Ternary alloy on the simple cubic lattice: how to share the energy among clusters

The infinite simple cubic lattice consists of the integer points (x, y, z), with metric R² = x² + y² + z². Each site holds an atom X, Y or Z. An X or Y has the energy −μ, and a pair of them has V, labelled by its symmetry class and species. Z has no energy.

class | R² | example | pairs per site
1 | 1 | (0,0,0) to (1,0,0) | 3
2 | 2 | (0,0,0) to (1,1,0) | 6

Bound the ground-state energy per site, E₀, for (V₁_XX, V₁_YY, V₁_XY, V₂_XX, V₂_YY, V₂_XY, μ_X, μ_Y) = (5, −5, 1, 2, 3, 2, 25, 3), (4, 1, −2, 3, 2, −1, 3, 2) and (5, 4, 4, 3, 2, 4, 4, 28).

With θ and P the fractions of sites and of ordered pairs that hold those species, the energy per site is E = 3V₁_XX P₁_XX + 3V₁_YY P₁_YY + 6V₁_XY P₁_XY + 6V₂_XX P₂_XX + 6V₂_YY P₂_YY + 12V₂_XY P₂_XY − μ_X θ_X − μ_Y θ_Y. If a cluster's energy ε averages to E over its symmetry images, then E₀ ≥ min ε. Equal shares divide each coefficient by the number of such terms in the cluster. Optimized shares, from a linear program, move weight between terms that are congruent under the lattice's symmetries. Consistent marginals also allow differences of congruent products that are not in H, which average to zero too. Every bound is checked exactly on all states. The clusters need not be nested, and a site's letter also stands for its value.

sites | cluster | terms in θ_X, θ_Y, P₁_XX, P₁_YY, P₁_XY, P₂_XX, P₂_YY, P₂_XY | states up to symmetry
4 | a (0,0,0), b (1,0,0), c (0,1,0), d (1,1,0) | 4, 4, 4, 4, 8, 2, 2, 4 | 21
7 | a (0,0,−1), b (0,−1,0), c (−1,0,0), d (0,0,0), e (1,0,0), f (0,1,0), g (0,0,1) | 7, 7, 6, 6, 12, 12, 12, 24 | 168
8 | a (0,0,0), b (1,0,0), c (0,1,0), d (1,1,0), e (0,0,1), f (1,0,1), g (0,1,1), k (1,1,1) | 8, 8, 12, 12, 24, 12, 12, 24 | 267

The 4-site cluster can be checked by hand. The table below lists its states up to symmetry, with their sums of the terms in θ_X, θ_Y, P₁_XX, P₁_YY, P₁_XY, P₂_XX, P₂_YY, P₂_XY, and their energies.
For (5, −5, 1, 2, 3, 2, 25, 3), equal shares for (θ_X, θ_Y, P₁_XX, P₁_YY, P₁_XY, P₂_XX, P₂_YY, P₂_XY) are (−25/4, −3/4, 15/4, −15/4, 3/4, 6, 9, 6), which gives ε₁ ≥ −35/4.
For (4, 1, −2, 3, 2, −1, 3, 2), equal shares are (−3/4, −1/2, 3, 3/4, −3/2, 9, 6, −3), which gives ε₂ ≥ −31/4.
For (5, 4, 4, 3, 2, 4, 4, 28), equal shares are (−1, −7, 15/4, 3, 3, 9, 6, 12), which gives ε₃ ≥ −11.

abcd | sums of its terms | 4ε₁ | 4ε₂ | 4ε₃
ZZZZ | 0, 0, 0, 0, 0, 0, 0, 0 | 0 | 0 | 0
ZZZX | 1, 0, 0, 0, 0, 0, 0, 0 | −25 | −3 | −4
ZZZY | 0, 1, 0, 0, 0, 0, 0, 0 | −3 | −2 | −28
ZZXX | 2, 0, 1, 0, 0, 0, 0, 0 | −35 | 6 | 7
ZZXY | 1, 1, 0, 0, 1, 0, 0, 0 | −25 | −11 | −20
ZZYY | 0, 2, 0, 1, 0, 0, 0, 0 | −21 | −1 | −44
ZXXZ | 2, 0, 0, 0, 0, 1, 0, 0 | −26 | 30 | 28
ZXXX | 3, 0, 2, 0, 0, 1, 0, 0 | −21 | 51 | 54
ZXXY | 2, 1, 0, 0, 2, 1, 0, 0 | −23 | 16 | 24
ZXYZ | 1, 1, 0, 0, 0, 0, 0, 1 | −4 | −17 | 16
ZXYX | 2, 1, 1, 0, 1, 0, 0, 1 | −11 | −14 | 39
ZXYY | 1, 2, 0, 1, 1, 0, 0, 1 | −19 | −22 | 12
ZYYZ | 0, 2, 0, 0, 0, 0, 1, 0 | 30 | 20 | −32
ZYYX | 1, 2, 0, 0, 2, 0, 1, 0 | 11 | 5 | −12
ZYYY | 0, 3, 0, 2, 0, 0, 1, 0 | −3 | 24 | −36
XXXX | 4, 0, 4, 0, 0, 2, 0, 0 | 8 | 108 | 116
XXXY | 3, 1, 2, 0, 2, 1, 0, 1 | 6 | 25 | 98
XXYY | 2, 2, 1, 1, 2, 0, 0, 2 | −2 | −31 | 83
XYYX | 2, 2, 0, 0, 4, 1, 1, 0 | 16 | 26 | 44
XYYY | 1, 3, 0, 2, 2, 0, 1, 1 | 2 | −3 | 32
YYYY | 0, 4, 0, 4, 0, 0, 2, 0 | 0 | 52 | −16

For (5, −5, 1, 2, 3, 2, 25, 3), take species X where y + z ≡ 0 mod 2; otherwise species Z (2-site cell). Its moments (θ_X, θ_Y, P₁_XX, P₁_YY, P₁_XY, P₂_XX, P₂_YY, P₂_XY) are (1/2, 0, 1/6, 0, 0, 1/6, 0, 0), so E₀ ≤ −8. The table gives a lowest state of each cluster under equal shares, and its lower bounds. Gaps, in brackets, are relative to the ordering energy (a uniformly random configuration’s energy minus this one’s), −8/3 + 8 = 16/3. Consistent marginals gain nothing over optimized shares on these clusters. An entry “same” repeats the bound to its left.

sites | lowest state | equal | optimized
4 | ZZXX | −35/4 (14%) | same
7 | ZXXZXXZ | −72/7 (43%) | −8
8 | ZZXXXXZZ | −8 | same

So E₀ = −8. On 7 sites equal shares pick ZXXZXXZ, which, averaged over the cluster's symmetries, gives ⟨dˣ⟩ = 0 but ⟨aˣ⟩ = 2/3 (aˣ is 1 if a holds X, and otherwise 0), although these are congruent.

For (4, 1, −2, 3, 2, −1, 3, 2), take species Y at (0,0,0); species X at (1,0,0); otherwise species Z, with periods (1,1,1), (1,−1,1), (−1,1,1) (4-site cell). Its moments are (1/4, 1/4, 0, 0, 1/12, 0, 0, 1/12), so E₀ ≤ −13/4. Gaps, in brackets, are relative to the ordering energy, 2/3 + 13/4 = 47/12. Consistent marginals gain nothing over optimized shares on these clusters.

sites | lowest state | equal | optimized
4 | XXYY | −31/4 (115%) | same
7 | ZXYYYXZ | −33/7 (37%) | −41/11 (12%)
8 | ZZXYYXZZ | −13/4 | same

So E₀ = −13/4. On 7 sites equal shares pick ZXYYYXZ, which gives ⟨dʸ⟩ = 1 but ⟨aʸ⟩ = 1/3.

For (5, 4, 4, 3, 2, 4, 4, 28), take species Y where y + z ≡ 0 mod 2; otherwise species Z (2-site cell). Its moments are (0, 1/2, 0, 1/6, 0, 0, 1/6, 0), so E₀ ≤ −10. Gaps, in brackets, are relative to the ordering energy, 11/3 + 10 = 41/3. Consistent marginals gain nothing over optimized shares on these clusters.

sites | lowest state | equal | optimized
4 | ZZYY | −11 (7.3%) | same
7 | ZYYZYYZ | −12 (15%) | −10
8 | ZZYYYYZZ | −10 | same

So E₀ = −10.

The linear programs for the two largest clusters took 0.07 s on 7 sites and 0.09 s on 8 sites.